Two electrons in LiHe₂⁵⁺, with neighbouring nuclei 0.6 bohr apart

Nuclei of charges 2, 3 and 2 are fixed in that order on a line, 0.6 bohr apart. In atomic units and in the continuum, an electron has h = −∇²/2 − Σ Zₖ/rₖ. Bound the lowest level E of H = h₁ + h₂ + 1/r₁₂.

Final and intermediate bounds are rounded outwards (lower ones down, upper ones up). Gaps come from the printed bounds.

1. The united atom. Sharing the kinetic energy and the repulsion as 2/7, 3/7, 2/7 makes H an average of ions of charge 7. Their bare ground state has ⟨r₁₂⟩ = 5/16, so Bazley's projection gives E ≥ −49 + min(16/5, 147/8) = −45.8.

2. The two lowest levels e₁ and e₂ of h. With K = (κ² − ∇²)/2, each 1/rₖ is K/κ on e^(−κrₖ) and at most K/(2κ) on its K-orthogonal complement (Coulomb Sturmians). In K's inner product their normalized overlap is S = (1 + κd)e^(−κd) at distance d. So h's nth level is at least −κ²/2 if Σ Zₖ + λₙ ≤ 2κ, where λₙ is the nth largest eigenvalue of SₖₗZₗ.
At κ = 5.17, S is at most 0.1845 (d = 0.6) and 0.0146 (d = 1.2), and λ₁ is at most the largest row sum with the weights 0.43, 1, 0.43:
nuclei 1 and 3: 2 + (3·0.1845 + 0.86·0.0146)/0.43 ≤ 3.317
nucleus 2: 3 + 1.72·0.1845 ≤ 3.318
As 7 + 3.318 ≤ 2·5.17, e₁ ≥ −5.17²/2 ≥ −13.37.
At κ = 4.53, S, rounded up by less than 0.001, is 0.246 and 0.029, and by interlacing λ₂ is at most the largest absolute row sum after removing nucleus 2:
nuclei 1 and 3: 2 + 2·0.029 = 2.058
As 7 + 2.058 ≤ 2·4.53, e₂ ≥ −10.27. Without repulsion, E ≥ −2·13.37 = −26.74.

3. Projecting on the unknown orbital. With Δ = e₂ − e₁, the dipole sum rule limits each coordinate's variance in h's ground state to 1/(2Δ), so ⟨r₁₂⟩ ≤ √(3/Δ) for two electrons in it. Bazley's bound 2e₁ + min(√(Δ/3), Δ) rises with both levels, so their lower bounds may stand in.
E ≥ −2·13.37 + min(√(3.1/3), 3.1) ≥ −25.73.

4. A trial state. Put both electrons in (2 + s)e^(−s) at nucleus 2, with s = 4.2r. Its kinetic energy is (7/26)·4.2², its self-repulsion is (20405/43264)·4.2, and its potential is 4.2·v(s), with v = 1/s − (1/s + 33/26 + 7s/13 + s²/13)e^(−2s).
Charge 3 at the centre: v = 19/26.
Charge 4 at distance 0.6: s = 2.52 and v ≥ 0.37409.
So E ≤ (7/13)·4.2² − 8.4·(3·(19/26) + 4·0.37409) + (20405/43264)·4.2 ≤ −19.50.

Result: −25.73 ≤ E ≤ −19.50. Relative to the trial state's total binding, 19.50, the gaps are 135% (united atom), 37.1% (no repulsion) and 31.9% (sum rule). A Gaussian basis gives e₁ ≈ −11.02 and e₂ ≈ −6.77 (uncertified), with which step 3 would give −20.85.